Raising a lower bound one Pauli string at a time: one N–O σ bond and two lone pairs of hydroxylamine

Hydroxylamine (H₃NO, SMILES NO). Bond lengths in Å: N–O 1.43. We keep 6 electrons in 4 localized RHF/6-31G* orbitals, and freeze the other 12. Filled in the mean field: 1 = σ(N–O), 2 = sp(O), 3 = p(O). Empty: 4 = σ*(N–O).

With 3 up and 3 down electrons there are 16 determinants, which fit in 4 qubits. Qubits 1 and 2 say which orbital has no up electron, as 00, 10, 01 or 11 for orbitals 1 to 4, and qubits 3 and 4 say which has no down electron. In Pauli strings, with rounded coefficients in millihartree and without its constant or any very small terms, H is defined as the average of this sum and its image under the exchange of qubits 1 ↔ 3 and 2 ↔ 4:
−179 X1 + 237 Z1 + 22 X2 + 609 Z2 + 101 X1X2 − 179 X1Z2 − 101 Y1Y2 − 22 Z1X2 − 371 Z1Z2 + 16 X1X3 − 8 X1Z3 + 21 Z1Z3 + 33 X1X4 − 2 X1Z4 − 9 Z1X4 − 20 Z1Z4 + 21 X2X4 + 3 X2Z4 + 16 Z2Z4 − 19 X1X2X3 + 10 X1X2Z3 + 6 X1Z2X3 − 8 X1Z2Z3 − 10 X1X2X4 + 14 X1X2Z4 + 5 X1Z2X4 − 2 X1Z2Z4 − 5 Z1X2X3 − 8 Z1Z2X3 − 10 Y1Y2Z3 − 19 Y1Y2X4 − 14 Y1Y2Z4 + 9 Z1X2Z3 + 22 Z1Z2Z3 − 4 Z1X2X4 − 3 Z1X2Z4 − 28 Z1Z2X4 − 22 Z1Z2Z4 + 76 X1X2X3X4 − 51 Y1Y2X3X4 − 19 X1X2Z3X4 − 78 X1X2Z3Z4 + 16 X1Z2X3Z4 + 19 Y1Y2X3Z4 − 33 X1Z2Z3X4 − 8 X1Z2Z3Z4 + 76 Y1Y2Y3Y4 − 10 Y1Y2Z3X4 + 78 Y1Y2Z3Z4 + 21 Z1X2Z3X4 + 28 Z1X2Z3Z4 + 90 Z1Z2Z3Z4

E₀ is the lowest eigenvalue of this H. Its energy is linear in the moments, the expectation values of Pauli strings. As H is real, we can take the state to be real, so that strings with an odd number of Y's have moment zero. We also average the state over the exchange, so that a string and its image have the same moment. Minimizing ⟨H⟩ over all values of the moments that meet a chosen set of necessary conditions is a semidefinite program, and gives a lower bound (the moment or sum-of-squares hierarchy, or bootstrap).

The conditions that we impose are:
- Box bounds: every moment is within ±1.
- The square O†O has ⟨O†O⟩ ≥ 0 for every real combination O of the operators in a chosen basis, so that their moment matrix ⟨A†B⟩ is positive semidefinite. The basis can hold 1 and any string on one or two qubits, times i if it has an odd number of Y's. Products follow from X² = Y² = Z² = 1, XY = iZ, YZ = iX and ZX = iY. A moment enters the program when it first appears in H or in a condition, so a larger basis can bring new unknowns. So we test a candidate on the known part of its matrix, leaving out the operators whose products with it are new moments.

This H is small enough to diagonalize, so we do that first. To make a trial state, we take the main kets of the exact lowest state, and optimize and round their amplitudes. This trial state, which we don't normalize, gives an upper bound. Its kets give the qubits in order, with Z = 1 on 0 and Z = −1 on 1.
ψ = 500|1111⟩ − 61|0000⟩ − 12|1000⟩ − 12|0010⟩ − 12|1010⟩ − 8|0101⟩ + 4|1100⟩ + 4|0011⟩ + 3|1110⟩ + 3|1011⟩
Its energy is U ≈ −1136.879, and its correlation energy, counted from its first ket, is 27. By the gap we mean U minus the lower bound, and by a gain or loss a rise or fall of the lower bound. We also use E₀ to judge our progress and decide when to stop.

We start with these operators in the basis:
Basis: 1, X1, Z1, Z2, X3, Z3, Z4, X1X2, X1Z2, Y1Y2, Z1Z2, X1X4, X2X3, X3X4, X3Z4, Y3Y4, Z3Z4
The bound is then −1511.

At each step we look for single operators or small groups that would rule out the current minimizer, and shortlist them, mainly by cheap estimates that use ψ. We try each candidate by solving again, and keep the one that raises the bound most per operator. Those that we show or work through are picked afterwards: the winner, and a sample that favours large gains and violations. Choices are made before rounding, and ties or very near ties are broken arbitrarily. Gains, losses and computed bounds follow from the rounded gaps, so a very small gain or loss shows as zero. Moments, matrix entries, weights and other diagnostics are each rounded from unrounded values, so they can disagree in the last digits, or show as zero when small. Numbers are computed in floating point unless they are called proved. Proved bounds are rounded outwards, and the windows between them come from the printed numbers, as do percentages. By the minimizer we mean the optimal moments, taken near their analytic centre if they aren't unique.

The dual solution is a certificate: it writes ⟨H⟩ as the bound plus nonnegative terms, such as weighted squares. A term's slack is its value in ψ, so the slacks add up to the gap and show where the bound, or ψ, falls short. In a tight certificate, an operator's square can therefore have a large weight only if the operator nearly annihilates ψ. A certificate's split into squares isn't unique, so squares that we quote in different places can come from different splits. In tables, O combines the new operators, and perhaps some already in the basis, so that its square has a negative average at the minimizer.

Step 1. The gap is 374. We try 50 candidates, and show 8.
The off-diagonal moments that lower the minimizer's energy most, relative to ψ, are ⟨Y1Y2Y3Y4⟩ = −1.00 (−0.24 in ψ; coefficient 76 in ⟨H⟩, counting every term with this moment), ⟨X1X2X3X4⟩ = −1.00 (−0.24 in ψ; coefficient 76 in ⟨H⟩), ⟨Y1Y2X3X4⟩ = 0.99 (0.24 in ψ; coefficient −51 in ⟨H⟩) and ⟨X1Z2Z3X4⟩ = 1 (0.00 in ψ; coefficient −33 in ⟨H⟩).
add | O | ⟨O†O⟩ | in ψ | gain
iX1Y2 | Y1Y2 + 0.7 iX1Y2 + 0.7 Y3Y4 | −0.82 | 0.29 | 168
iY1X2 | X1X2 − iY1X2 − 0.6 X1X4 − 0.6 Y3Y4 | −1.7 | 0.48 | 170
Z1X2 | Z3 − Z4 + Z1X2 | −3.0 | 1.0 | 101
iZ1Y2 | X1X4 − 0.7 iZ1Y2 + 0.7 X2X3 | −0.81 | 1.6 | 18
iY1Z3 | iY1Z3 − 0.6 X1X2 − 0.6 X1Z2 − 0.6 X1X4 | −1.5 | 0.91 | 8
iX3Y4 | Y3Y4 + 0.7 Y1Y2 + 0.7 iX3Y4 | −0.82 | 0.29 | 168
iY3X4 | X3X4 − iY3X4 − 0.6 Y1Y2 − 0.6 X2X3 | −1.7 | 0.48 | 170
Z3X4 | Z1 − Z2 + Z3X4 | −3.0 | 1.0 | 101
We keep iY1X2. To see why iY1X2 and Y1Y2 go together, note that iY1X2|1111⟩ = −Y1Y2|1111⟩. So this ket of ψ is annihilated by iY1X2 + Y1Y2. Its square averages to 0.066 in ψ, against 1.0 for iY1X2 alone. The new certificate has iY1X2 in the square of iY1X2 + 0.52 Y1Y2 − 0.51 X1X2 − 0.5 + …, with weight 296.

Step 2. The gap is 203.8. We try 51 candidates, and show 9.
Terms with most slack, taking at most one from each block: 33(1 − ⟨X1Z2Z3X4⟩) has 33; 28(1 − ⟨Z1Z2X4⟩) has 28.
(a) The minimizer has ⟨X1Z2Z3X4⟩ = 1 (0.00 in ψ; coefficient −33 in ⟨H⟩), ⟨Z2⟩ = −0.94 and ⟨Z1X2X3⟩ = 0.01. For O = Z1Z4 + 0.7 Z1 − 0.7 X2X3,
⟨O†O⟩ = 1.98 + 1.4⟨Z2⟩ − 1.4⟨X1Z2Z3X4⟩ − 0.98⟨Z1X2X3⟩ = 1.98 − 1.32 − 1.40 − 0.01 = −0.75, against 0.62 in ψ.
Adding Z1Z4 would bring in the new moment ⟨Y1Y4⟩, and constrain ⟨X1Z2Z3X4⟩, whose box-bound term has slack 33. It gains 24.0.
(b) The minimizer has ⟨Z1X2Z3⟩ = −1 (0.01 in ψ; coefficient 9 in ⟨H⟩), ⟨Z1X2Z4⟩ = 1 (0.01 in ψ; coefficient −3 in ⟨H⟩) and ⟨Z1Z2⟩ = 0.97. For O = Z3 − Z4 + Z1X2,
⟨O†O⟩ = 3 − 2⟨Z1Z2⟩ + 2⟨Z1X2Z3⟩ − 2⟨Z1X2Z4⟩ = 3.00 − 1.94 − 2.00 − 2.00 = −2.94, against 1.0 in ψ.
Adding Z1X2 would constrain ⟨X1Z2Z3X4⟩, ⟨Z1X2Z3Z4⟩, ⟨X1X2Z3X4⟩, ⟨Y1Y2Z3X4⟩ and 2 more, whose box-bound terms have slack 33 + 28 + 18 + 10 + 12 = 101. It gains 90.7.
Gains from other candidates: iY1 → 14.6; Z1Z3 → 1.8; Z1X4, Z1Z4 and X2Z3 → 126.3; iZ1Y4 → 17.7; Z2X3 → 5.3; X2Z4 → 38.2; Z3X4 → 91.8.
We keep Z3X4.

Step 3. The gap is 112.0. We try 50 candidates, and show 8.
Terms with most slack: 28(1 − ⟨Z1Z2X4⟩) has 28; 21(1 + ⟨Z1X2Z3X4⟩) has 20; 19(1 − ⟨Y1Y2X4⟩) has 18.
(a) The minimizer has ⟨X1X2X4⟩ = 1 (−0.05 in ψ; coefficient −10 in ⟨H⟩), ⟨Y1Y2X4⟩ = 1 (0.05 in ψ; coefficient −19 in ⟨H⟩) and ⟨Z1Z2⟩ = 0.96. For O = X2 − X3X4 − Y3Y4,
⟨O†O⟩ = 3 − 2⟨X1X2X4⟩ − 2⟨Y1Y2X4⟩ − 2⟨Z1Z2⟩ = 3.00 − 2.00 − 2.00 − 1.92 = −2.92, against 1.0 in ψ.
Adding X2 would constrain ⟨Z1Z2X4⟩, ⟨Y1Y2X4⟩, ⟨X1X2X4⟩ and ⟨Z1X4⟩, whose box-bound terms have slack 28 + 18 + 10 + 9 = 65. It gains 60.7.
(b) For O = X4 − X1X2 − Y1Y2,
⟨O†O⟩ = 3 − 2⟨X1X2X4⟩ − 2⟨Y1Y2X4⟩ − 2⟨Z1Z2⟩ = 3.00 − 2.00 − 2.00 − 1.92 = −2.92, against 1.0 in ψ.
Adding X4 would constrain ⟨Z1Z2X4⟩, ⟨Y1Y2X4⟩, ⟨X1X2X4⟩ and ⟨Z1X4⟩, whose box-bound terms have slack 28 + 18 + 10 + 9 = 65. It gains 64.6.
Gains from other candidates: iY1Z2 and X2X4 → 65.0; X1X3 → 4.1; X1Z3 → 12.1; Z1Z3 → 11.1; X2Z4 → 34.7; Z2X4 → 60.9.
We keep X4. Note that X4|1111⟩ = −Z3X4|1111⟩. So this ket of ψ is annihilated by X4 + Z3X4. Its square averages to 0.062 in ψ, against 1.0 for X4 alone. The new certificate has X4 in the square of Y3Y4 − 0.95 X4 + 0.88 X3X4 − 0.85 Z3X4 + 0.61 Z1Z2 + …, with weight 24, and its cross terms with X4 supply all of the coefficient −28 of ⟨Z1Z2X4⟩ in ⟨H⟩.

Step 4. The gap is 47.4. We try 50 candidates, and show 9.
Off the diagonal, the energy is lowered most by ⟨Z1X2Z3X4⟩ = −1 (−0.04 in ψ; coefficient 21 in ⟨H⟩), ⟨X1Z2Z3X4⟩ = 0.39 (0.00 in ψ; coefficient −33 in ⟨H⟩), ⟨X1⟩ = 0.05 (0.01 in ψ; coefficient −179 in ⟨H⟩) and ⟨Z1Z2X4⟩ = 0.27 (0.01 in ψ; coefficient −28 in ⟨H⟩).
The minimizer has ⟨X1Z2X3⟩ = 0.205 (0.04 in ψ; coefficient 6 in ⟨H⟩), ⟨Y1Y2Y3Y4⟩ = −0.329 (−0.24 in ψ; coefficient 76 in ⟨H⟩) and ⟨Z1⟩ = −0.936. For O = iX3Y4 + Y3Y4 + 0.3 Y1Y2 + 0.2 X1X4,
⟨O†O⟩ = 2.13 + 2⟨Z1⟩ − 0.4⟨X1Z2X3⟩ + 0.6⟨Y1Y2Y3Y4⟩ = 2.130 − 1.872 − 0.082 − 0.197 = −0.021, against 0.033 in ψ.
Adding iX3Y4 would bring in the new moment ⟨X1Y2Y3X4⟩. It gains 4.7.
Other candidates:
add | O | ⟨O†O⟩ | in ψ | gain
iY1 | X1Z2 + 0.9 iY1 − 0.4 Z3X4 + 0.3 X3Z4 | −0.19 | 0.25 | 9.6
iY4 | Z3X4 + 0.9 iY4 + 0.7 Z1Z2 − 0.3 X1Z2 − 0.6 | −0.33 | 0.12 | 13.2
iX1Y2 | iX1Y2 + 0.6 Y1Y2 − 0.4 X1X2 + 0.3 Y3Y4 + 0.2 X2X3 | −0.032 | 0.037 | 5.8
Z1X2 | Z3X4 + 0.7 X4 + 0.7 Z1X2 | −0.65 | 0.61 | 19.3
X1Z3 | X1 + X4 + X1Z3 + Z3X4 | −0.44 | 0.12 | 5.6
Z2Z3 | Z2 + 0.9 Z2Z3 + 0.8 Z1Z2 + 0.6 Z3 − 0.6 X4 − 0.5 Z3X4 | −0.11 | 0.20 | 1.8
Z2X4 | Z1 − X4 + Z1Z2 − Z2X4 | −0.62 | 0.13 | 9.1
Z2Z4 | Z2 + Z4 + Z2Z4 + 0.3 X1X4 + 0.3 X2X3 + 1 | −0.16 | 0.40 | 1.9
We keep Z1X2.

If a square averages to −v at the minimizer, forcing it up to zero should raise the bound by about kv²/2, where k is its stiffness. A new operator often gains more than that, since it allows other squares too. One extra solve gives the stiffness of every square: 1/k = gᵀ(∇²Φ)⁻¹g, where g is the gradient of that average with respect to the independent moments, and Φ = −μ Σ log det is the interior-point solver's barrier, summed over the blocks and scalar inequalities, at the central path's point with μ = gap/200. These estimates can be a poor guide, so we leave them out at steps where box bounds account for much of the gap.

Step 5. The gap is 28.09. We try 49 candidates, and show 9.
Off the diagonal, the energy is lowered most by ⟨X1Z2Z3X4⟩ = 0.25 (0.00 in ψ; coefficient −33 in ⟨H⟩), ⟨Z1Z2X4⟩ = 0.29 (0.01 in ψ; coefficient −28 in ⟨H⟩), ⟨X1Z2X3Z4⟩ = −0.44 (−0.02 in ψ; coefficient 16 in ⟨H⟩) and ⟨Z1X2Z3Z4⟩ = −0.25 (−0.01 in ψ; coefficient 28 in ⟨H⟩).
The minimizer has ⟨Z1Z2X4⟩ = 0.29 (0.01 in ψ; coefficient −28 in ⟨H⟩), ⟨Z1X2Z3Z4⟩ = −0.25 (−0.01 in ψ; coefficient 28 in ⟨H⟩), ⟨Z2⟩ = −0.94, ⟨Z1X4⟩ = −0.04, ⟨Z1Z4⟩ = 0.84 and ⟨Z1X2Z3⟩ = 0.02. For O = Z3 + Z3Z4 + 0.8 Z1X2 − 0.8 X2Z4,
⟨O†O⟩ = 3.28 + 2⟨Z2⟩ + 1.6⟨Z1X2Z3⟩ − 1.6⟨Z1Z2X4⟩ + 1.6⟨Z1X2Z3Z4⟩ − 1.6⟨Z1X4⟩ − 1.28⟨Z1Z4⟩ = 3.28 (diagonal) − 3.72 (cross terms) = −0.44, against 0.070 in ψ.
Adding X2Z4 would give the enlarged matrix the lowest eigenvalue −0.21, whose eigenvector's square has stiffness 300, which suggests a gain of 6.6. It gains 8.17.
Other candidates:
add | lowest eigenvector of the enlarged matrix | eigenvalue −v | eigenvector's square in ψ | k | kv²/2 | gain
iY2 | 0.6 Z1X2 + 0.5 iY2 + 0.4 Z3Z4 + 0.3 Z3X4 + … | −0.15 | 0.057 | 2300 | 26 | 12.91
iY4 | 0.6 iY4 + 0.5 Z1Z2 + 0.4 Z3X4 − 0.3 X4 + … | −0.17 | 0.064 | 1300 | 19 | 12.08
Z1Z3 | 0.5 Z1Z3 + 0.5 Z3 + 0.5 Z1 + 0.5 + … | −0.10 | 0.10 | 450 | 2.3 | 1.81
X1Z4 | 0.5 X1Z4 − 0.4 X3Z4 − 0.4 X3 + 0.3 X1 + … | −0.19 | 0.029 | 110 | 2.0 | 6.59
iY2X3 | 0.5 iY2X3 − 0.5 X2X3 + 0.4 X1X2 − 0.3 + … | −0.14 | 0.028 | 650 | 6.4 | 6.55
iZ2Y3 | 0.5 X1Z2 − 0.5 iZ2Y3 + 0.4 X3Z4 + 0.4 X1 + … | −0.090 | 0.059 | 220 | 0.89 | 1.98
Z2X4 | 0.5 Z2X4 − 0.4 Z1 − 0.4 Z1Z2 + 0.4 X4 + … | −0.27 | 0.037 | 200 | 7.3 | 7.65
iZ3Y4 | 0.6 iZ3Y4 − 0.5 Z1Z2 − 0.3 Z3X4 + 0.3 X4 + … | −0.17 | 0.061 | 1100 | 16 | 11.51
We keep iY2. Note that iY2|1111⟩ = −Z1X2|1111⟩. So this ket of ψ is annihilated by iY2 + Z1X2. Its square averages to 0.006 in ψ, against 1.0 for iY2 alone. The new certificate has iY2 in the square of Z1X2 + 0.96 iY2 − 0.88 Y1Y2 − 0.84 iY1X2 + …, with weight 40.

Step 6. The gap is 15.18. We try 48 candidates, and show 12.
(a) The minimizer has ⟨X1Z2X3⟩ = 0.21 (0.04 in ψ; coefficient 6 in ⟨H⟩), ⟨Z2⟩ = −0.94 and ⟨X1X3⟩ = 0.02. For O = X1 − X3 + X1Z4 − X3Z4,
⟨O†O⟩ = 4 − 4⟨X1X3⟩ + 4⟨Z2⟩ − 4⟨X1Z2X3⟩ = 4.00 − 0.08 − 3.76 − 0.84 = −0.68, against 0.076 in ψ.
Adding X1Z4 would give eigenvalue −0.21 and stiffness 85, so we expect 1.9. It gains 5.11.
(b) The minimizer has ⟨X1Z2X3Z4⟩ = −0.47 (−0.02 in ψ; coefficient 16 in ⟨H⟩) and ⟨Z1⟩ = −0.940. For O = X3Z4 − 0.9 iY3Z4 + 0.4 X1Z2,
⟨O†O⟩ = 1.97 + 1.8⟨Z1⟩ + 0.8⟨X1Z2X3Z4⟩ = 1.970 − 1.692 − 0.376 = −0.098, against 0.21 in ψ.
Adding iY3Z4 would bring in the new moments ⟨Y1Z2Y4⟩ and ⟨Y1X2Y3Z4⟩, and give eigenvalue −0.14 and stiffness 300, so we expect 2.9. It gains 3.40.
Gains from other candidates: iY4 → 0.81; iX1Y2 → 4.44; iX1Y3 → 0.17; iX1Y4 → 4.64; Z1X4 → 2.13; Z2X3 → 4.69; iZ2Y3 → 2.44; iY2X4 → 0.73; iX3Y4 → 4.83; iZ3Y4 → 1.40.
We keep X1Z4. Note that X1Z4|1111⟩ = −X1|1111⟩. So this ket of ψ is annihilated by X1Z4 + X1. Its square averages to 0.066 in ψ, against 1.0 for X1Z4 alone. The new certificate has X1Z4 in the square of iY1X2 + 0.78 Y1Y2 + 0.67 X1Z4 + 0.62 X1 + …, with weight 24.

Step 7. The gap is 10.07. We try 45 candidates, and show 6.
Terms with most slack: the square of Z1X2 + 0.98 iY2 − 0.93 iY1X2 − 0.82 Y1Y2 + … with weight 19 has 3.2.
Off the diagonal, the energy is lowered most by ⟨Y1Y2Y3Y4⟩ = −0.29 (−0.24 in ψ; coefficient 76 in ⟨H⟩), ⟨X2X4⟩ = −0.18 (−0.04 in ψ; coefficient 21 in ⟨H⟩) and ⟨X1⟩ = 0.023 (0.007 in ψ; coefficient −179 in ⟨H⟩).
add | eigenvector | −v | in ψ | k | kv²/2 | gain
Z1Z3 | 0.5 Z1Z3 + 0.5 Z3 + 0.5 Z1 + 0.4 + … | −0.12 | 0.091 | 280 | 2.0 | 1.20
iY1X4 | 0.5 X1X4 − 0.5 iY1X4 − 0.5 iY1X2 + 0.4 X1X2 + … | −0.080 | 0.0034 | 270 | 0.86 | 1.94
X2Z3 | 0.4 iY2 − 0.4 Z4 + 0.3 Z3X4 + 0.2 X2Z3 + … | −0.016 | 0.016 | 1900 | 0.24 | 0.52
X2X4, iZ3Y4 | 0.4 Z1Z2 − 0.4 iZ3Y4 − 0.3 X4 − 0.5 + … | −0.048 | 0.024 | 1500 | 1.7 | 3.35
iY2X4 | 0.5 Z1 − 0.4 Z2 + 0.4 Z1Z2 − 0.1 iY2X4 + … | −0.011 | 0.020 | 4200 | 0.25 | 0.55
Z2Z4 | 0.5 Z2Z4 + 0.4 Z2 + 0.3 Z4 + 0.3 X1 + … | −0.13 | 0.12 | 150 | 1.3 | 1.02
We keep iY1X4. Note that iY1X4|1111⟩ = X1X4|1111⟩. So this ket of ψ is annihilated by iY1X4 − X1X4. Its square averages to 0.062 in ψ, against 1.0 for iY1X4 alone. The new certificate has iY1X4 in the square of X1X4 − 0.95 iY1X4 + 0.43 Z2 + 1.17 + …, with weight 20.

Step 8. The gap is 8.13. We try 48 candidates, and show 8.
add | eigenvector | −v | in ψ | k | kv²/2 | gain
iY1 | 0.5 X1Z2 + 0.5 iY1 + 0.3 X3Z4 + 0.2 X3 + … | −0.049 | 0.018 | 1900 | 2.3 | 2.13
X1X3 | 0.4 Z2 + 0.4 Z4 − 0.1 X1X3 − 0.4 + … | −0.021 | 0.015 | 1400 | 0.31 | 0.74
Z1Z3 | 0.5 Z1Z3 + 0.5 Z3 + 0.5 Z1 + 0.4 + … | −0.11 | 0.10 | 280 | 1.7 | 1.09
iX1Y4 | 0.8 X1X4 − 0.4 iX1Y4 − 0.4 iY1X4 + 0.2 X2X3 + … | −0.043 | 0.0078 | 4200 | 3.9 | 2.44
Z1X4 | 0.6 X4 + 0.3 Z1X4 − 0.3 Z1Z2 + 0.3 + … | −0.024 | 0.023 | 1100 | 0.32 | 0.82
iY2Z3 | 0.5 iY2 − 0.4 Y1Y2 + 0.4 Z1X2 + 0.2 iY2Z3 + … | −0.0034 | 0.017 | 26000 | 0.15 | 0.22
iX2Y4 | 0.4 Z4 − 0.4 Z3 − 0.3 Z3Z4 + 0.07 iX2Y4 + … | −0.0038 | 0.0072 | 19000 | 0.14 | 0.20
Z2Z4 | 0.6 Z2Z4 + 0.4 Z2 + 0.3 Z4 + 0.3 Z3 + … | −0.11 | 0.12 | 230 | 1.4 | 0.89
We keep iX1Y4.

Step 9. The gap is 5.69. We try 47 candidates, and show 8.
Off the diagonal, the energy is lowered most by ⟨X1Z2⟩ = 0.030 (0.007 in ψ; coefficient −179 in ⟨H⟩), ⟨Z1X2Z3X4⟩ = −0.16 (−0.04 in ψ; coefficient 21 in ⟨H⟩), ⟨Y1Y2Y3Y4⟩ = −0.268 (−0.239 in ψ; coefficient 76 in ⟨H⟩) and ⟨X1Z2X3Z4⟩ = −0.15 (−0.02 in ψ; coefficient 16 in ⟨H⟩).
add | eigenvector | −v | in ψ | k | kv²/2 | gain
X2 | 0.6 iX1Y4 − 0.5 X2 − 0.3 X1X4 + 0.3 iY2 + … | −0.044 | 0.019 | 130 | 0.13 | 0.85
iY3 | 0.5 iY3 + 0.5 X3Z4 + 0.3 X1Z2 − 0.3 Z3Z4 + … | −0.032 | 0.014 | 3900 | 2.0 | 1.83
iY4 | 0.6 iY1X2 + 0.5 iY4 + 0.4 Z3X4 + 0.4 Y1Y2 + … | −0.075 | 0.0057 | 120 | 0.34 | 1.06
iZ1Y2 | 0.6 iX1Y4 + 0.5 iZ1Y2 − 0.4 X1X4 − 0.4 Z1X2 + … | −0.056 | 0.021 | 120 | 0.19 | 1.58
Z1X3, Z1Z3, Z2Z4 | 0.5 Z2Z4 − 0.4 Z1Z2 + 0.4 X3Z4 − 0.4 Z3Z4 + … | −0.092 | 0.013 | 310 | 1.3 | 2.49
X2Z3 | 0.6 iX1Y4 + 0.5 X2Z3 − 0.4 X1X4 + 0.3 iY2 + … | −0.055 | 0.0066 | 120 | 0.18 | 0.48
Z2Z3 | 0.5 Z2Z3 − 0.4 X1Z4 + 0.4 X3Z4 + 0.3 X3 + … | −0.030 | 0.0034 | 1700 | 0.77 | 1.62
X2Z4 | 0.5 X2Z4 − 0.5 iY1X4 + 0.5 iX1Y4 − 0.4 Z1X2 + … | −0.10 | 0.007 | 41 | 0.21 | 1.14
We keep iY3. The new certificate has iY3 in the square of Z3Z4 − 0.93 iY3 + 0.66 Z3 − 1.11 + …, with weight 24, and its cross terms with iY3 supply −44 of the coefficient −179 of ⟨X1Z2⟩ in ⟨H⟩.

Step 10. The gap is 3.86. We try 47 candidates, and show 13.
Terms with most slack: the square of iY1X2 + 0.62 Z3Z4 + 0.55 Y1Y2 − 1.01 + … with weight 127 has 1.2.
The minimizer has ⟨Y1X2Y4⟩ = −0.042 (0.05 in ψ; coefficient 0 in ⟨H⟩), ⟨Z2⟩ = −0.958, ⟨Z1Z4⟩ = 0.970 and ⟨X1X2X4⟩ = −0.048. For O = iX1Y4 − iY1X4 − 0.9 Z1X2 + 0.8 iZ1Y2,
⟨O†O⟩ = 3.45 − 2⟨Z1Z4⟩ + 1.8⟨Y1X2Y4⟩ + 1.8⟨X1X2X4⟩ + 1.44⟨Z2⟩ = 3.450 − 1.940 − 0.076 − 0.086 − 1.380 = −0.032, against 0.067 in ψ.
Adding iZ1Y2 would give eigenvalue −0.036 and stiffness 200, so we expect 0.13. It gains 1.12.
Gains from other candidates: X2 → 0.88; iY4 → 0.76; iY1Z2 → 0.80; iY1X3 → 0.80; Y1Y3 → 0.47; iY1Z3 → 0.21; Z1X3 and Z2X3 → 1.01; Z1Z3 → 0.77; iX2Y4 → 1.00; X2Z4 → 0.62; Z2X4 → 1.07; iX3Y4 → 0.94.
We keep iZ1Y2.

Step 11. The gap is 2.744. We try 45 candidates, and show 8.
Terms with most slack: the square of iY1X2 + 0.7 Z3Z4 + 0.68 Z1Z2 − 1.27 + … with weight 79 has 1.1.
The minimizer has ⟨Z1X2Z3X4⟩ = −0.129 (−0.04 in ψ; coefficient 21 in ⟨H⟩), ⟨Z1Z2⟩ = 0.984, ⟨Z1Z4⟩ = 0.979 and ⟨X2X4⟩ = −0.076. For O = Z1X2 + 0.9 iY2 + 0.9 Z3X4 − 0.8 Z2X4,
⟨O†O⟩ = 3.26 − 1.8⟨Z1Z2⟩ + 1.8⟨Z1X2Z3X4⟩ − 1.44⟨X2X4⟩ − 1.44⟨Z1Z4⟩ = 3.260 − 1.771 − 0.232 + 0.109 − 1.410 = −0.044, against 0.014 in ψ.
Adding Z2X4 would give eigenvalue −0.020 and stiffness 6100, so we expect 1.2. It gains 1.041.
Gains from other candidates: X1X3 → 0.555; iY1Z3 → 0.095; Z1Z3 → 0.554; iX2Y4 → 0.949; iY2X4 → 0.888; iX3Y4 → 0.315; iZ3Y4 → 0.644.
We keep Z2X4.

Step 12. The gap is 1.703. We try 44 candidates, and show 6.
Terms with most slack: the square of iY1X2 + 0.64 Z1Z2 + 0.62 Z3Z4 − 1.2 + … with weight 108 has 0.76.
Off the diagonal, the energy is lowered most by ⟨Z1X2Z3X4⟩ = −0.10 (−0.04 in ψ; coefficient 21 in ⟨H⟩), ⟨X1Z2X3Z4⟩ = −0.09 (−0.02 in ψ; coefficient 16 in ⟨H⟩), ⟨X1⟩ = 0.012 (0.007 in ψ; coefficient −179 in ⟨H⟩) and ⟨X2X4⟩ = −0.08 (−0.04 in ψ; coefficient 21 in ⟨H⟩).
add | eigenvector | −v | in ψ | k | kv²/2 | gain
iX2Y3 | 0.5 iX2Y3 − 0.5 X2X3 + 0.4 iY3 + 0.4 X3Z4 + … | −0.0072 | 0.0018 | 2300 | 0.060 | 0.080
Z2X3 | 0.4 Z1 − 0.4 iY3 − 0.3 Z2 − 0.3 Z2X3 + … | −0.0023 | 0.0030 | 26000 | 0.069 | 0.130
iX2Y4 | 0.4 Z1Z2 + 0.4 Z3Z4 − 0.1 iX2Y4 − 0.7 + … | −0.0094 | 0.0061 | 8400 | 0.37 | 0.918
iY2X4 | 0.5 Z3Z4 + 0.4 Z1Z2 − 0.1 iY2X4 − 0.6 + … | −0.0093 | 0.0060 | 8400 | 0.36 | 0.893
Z2Z4 | 0.5 Z2Z4 − 0.4 Z1Z2 − 0.4 Z3Z4 + 0.3 + … | −0.013 | 0.0043 | 1600 | 0.14 | 0.314
iZ3Y4 | 0.5 iZ3Y4 + 0.4 X4 + 0.4 X1X4 − 0.3 Z3X4 + … | −0.011 | 0.0017 | 7600 | 0.46 | 0.493
We keep iX2Y4.

Step 13. The gap is 0.785. We try 43 candidates, and show 9.
Terms with most slack: the square of Z3Z4 + 0.93 Z1Z2 + 0.77 iY1X2 − 1.73 + … with weight 40 has 0.32.
add | eigenvector | −v | in ψ | k | kv²/2 | gain
iX1Y2 | 0.6 iX1Y2 + 0.5 iX1Y4 − 0.3 X1X4 − 0.3 X1X2 + … | −0.032 | 0.0013 | 100 | 0.051 | 0.380
X1X3 | 0.4 Z2 + 0.4 Z4 − 0.1 X1X3 − 0.4 + … | −0.010 | 0.0054 | 3300 | 0.17 | 0.437
iY1X3 | 0.5 Z3Z4 − 0.4 Z1 − 0.09 iY1X3 − 0.6 + … | −0.0060 | 0.0041 | 5400 | 0.10 | 0.204
iY1Z4 | 0.6 X1X4 − 0.4 iX1Y4 + 0.3 X1 + 0.3 iY1Z4 + … | −0.0028 | 0.0010 | 18000 | 0.071 | 0.133
iZ2Y3 | 0.4 X3Z4 + 0.4 X3 − 0.3 Z1Z2 + 0.3 iZ2Y3 + … | −0.0021 | 0.00077 | 29000 | 0.064 | 0.081
X2X4 | 0.6 Z2 + 0.4 X2X4 − 0.4 iX2Y4 − 0.3 Z1 + … | −0.027 | 0.0067 | 180 | 0.066 | 0.439
iY2X4 | 0.5 iX2Y4 − 0.5 iY2X4 − 0.5 Z2 + 0.5 Z4 + … | −0.034 | 0.0001 | 50 | 0.029 | 0.119
Y2Y4 | 0.4 iX2Y4 + 0.4 Y2Y4 − 0.4 Z2 + 0.5 + … | −0.041 | 0.0061 | 80 | 0.067 | 0.237
Z2Z4 | 0.4 Z1Z2 + 0.4 Z3Z4 − 0.4 Z2Z4 − 0.4 + … | −0.0059 | 0.0020 | 3100 | 0.054 | 0.147
We keep X2X4.

Step 14. The gap is 0.346. We try 42 candidates, and show 9.
Terms with most slack: the square of Z1Z2 + 0.96 Z3Z4 − 0.78 X3Z4 − 1.66 + … with weight 21 has 0.18.
add | eigenvector | −v | in ψ | k | kv²/2 | gain
X2 | 0.4 X2 + 0.4 iZ1Y2 + 0.3 X1X4 + 0.3 X3Z4 + … | −0.0029 | 0.00057 | 11000 | 0.046 | 0.111
iX1Y2 | 0.5 iX1Y2 − 0.4 X1X2 + 0.3 Y1Y2 + 0.3 iY3 + … | −0.0033 | 0.00033 | 7600 | 0.041 | 0.272
iX1Y3 | 0.5 iX2Y4 − 0.5 X2X4 − 0.2 X3Z4 − 0.1 iX1Y3 + … | −0.0057 | 0.0012 | 5900 | 0.10 | 0.198
X1Z3 | 0.5 X1Z3 + 0.4 Z3 − 0.4 Z4 − 0.3 X1Z4 + … | −0.0085 | 0.00046 | 3200 | 0.12 | 0.245
Z1Z3 | 0.4 Z1Z3 − 0.3 Z3Z4 − 0.3 Z1Z2 + 0.3 X3Z4 + … | −0.0069 | 0.0018 | 1800 | 0.043 | 0.132
Y1Y4 | 0.5 iY1X2 + 0.4 Y1Y2 − 0.3 Y1Y4 − 0.3 + … | −0.0015 | 0.00087 | 14000 | 0.016 | 0.062
Z1X4, X2Z3 | 0.4 Z1X4 + 0.3 X2Z3 − 0.3 Z2X4 + 0.4 + … | −0.010 | 0.0003 | 1600 | 0.080 | 0.196
iZ1Y4 | 0.6 iY1X2 − 0.3 X1X2 − 0.3 iZ1Y4 − 0.3 X4 + … | −0.0041 | 0.00039 | 6300 | 0.053 | 0.175
iY2X3 | 0.5 iY2X3 − 0.5 X2X3 − 0.3 Z3 + 0.2 Z1X2 + … | −0.0054 | 0.00056 | 6900 | 0.10 | 0.199
We keep iX1Y2.

Step 15. The gap is 0.074. We try 41 candidates, and show 7.
Terms with most slack: the square of X1X4 + 0.82 Z1Z2 − 0.7 X3Z4 − 1.29 + … with weight 36 has 0.037.
add | eigenvector | −v | in ψ | k | kv²/2 | gain
X2 | 0.4 X2 + 0.4 iZ1Y2 + 0.3 X1X4 + 0.3 X3Z4 + … | −0.0011 | 0.00008 | 32000 | 0.019 | 0.047
iY4 | 0.5 iY4 + 0.4 Z3X4 + 0.4 iY1X2 − 0.4 X1X2 + … | −0.0045 | 0.00009 | 3000 | 0.030 | 0.064
X1Z3 | 0.5 X1Z3 − 0.4 Z4 + 0.4 Z3 − 0.3 X1Z4 + … | −0.0034 | 0.00011 | 5300 | 0.031 | 0.064
iZ1Y4 | 0.5 X1X2 + 0.4 iZ1Y4 − 0.4 iX1Y2 − 0.4 iY1X2 + … | −0.0030 | 0.00014 | 4500 | 0.020 | 0.067
Z1Z4 | 0.4 iY3 + 0.4 X3Z4 − 0.4 Z3Z4 + 0.3 Z1Z4 + … | −0.0014 | 0.00019 | 27000 | 0.026 | 0.059
iY2Z3 | 0.5 iY1X2 + 0.5 Y1Y2 + 0.3 X1X4 − 0.2 iY2Z3 + … | −0.00021 | 0.000049 | 170000 | 0.004 | 0.010
Z2Z4 | 0.4 Z3Z4 + 0.4 Z1Z2 − 0.3 Z2Z4 − 0.4 + … | −0.0012 | 0.00022 | 31000 | 0.022 | 0.051
We keep iZ1Y4.

With 15 operators added, the bound is −1136.886 and the gap is 0.007. We stop here, because little is left to gain in this way.

Putting every allowed operator into the basis would leave a gap of 0.005.

To see which of the first 14 choices still matter, we take each out of the final basis in turn:
operators | gain when added | loss if removed now
iY1X2 | 170 | 0.594
Z3X4 | 91.8 | 20.76
X4 | 64.6 | 0.046
Z1X2 | 19.3 | 20.89
iY2 | 12.91 | 0.331
X1Z4 | 5.11 | 0.297
iY1X4 | 1.94 | 1.961
iX1Y4 | 2.44 | 2.022
iY3 | 1.83 | 0.402
iZ1Y2 | 1.12 | 0.036
Z2X4 | 1.041 | 0.350
iX2Y4 | 0.918 | 0.418
X2X4 | 0.439 | 0.268
iX1Y2 | 0.272 | 0.164

The sum-of-squares certificate for the conditions that we chose, rounded to rational numbers and verified in exact arithmetic, proves E₀ ≥ −1136.887. These are some of its main squares:
weight | operator | slack
150 | X1X4 − 0.54 iX1Y4 − 0.43 iY1X4 + 0.25 X2X3 + … | 0.001
114 | Y1Y2 + 0.88 iY1X2 + 0.54 iX1Y2 − 0.47 + … | 0.002
47 | Z3Z4 + 0.85 Z1Z2 − 0.66 X1X2 − 1.84 + … | 0.003
27 | X3Z4 + 0.85 iY3 − 0.54 X1Z4 − 0.42 iY2 + … | 0.001
24 | Z2 − 0.93 Z1 − 0.73 Z3 + 0.7 Z4 + … | 0.0003
13 | iY2 + 0.89 Z1X2 + 0.74 Z3X4 − 0.7 Z2X4 + … | 0.0002

With the trial state, we have proved −1136.887 ≤ E₀ ≤ −1136.879, a window of 0.008, or 0.030% of ψ's correlation energy. Our earlier diagonalization gave E₀ ≈ −1136.884, so the lower bound is off by 0.003 and the upper by 0.005.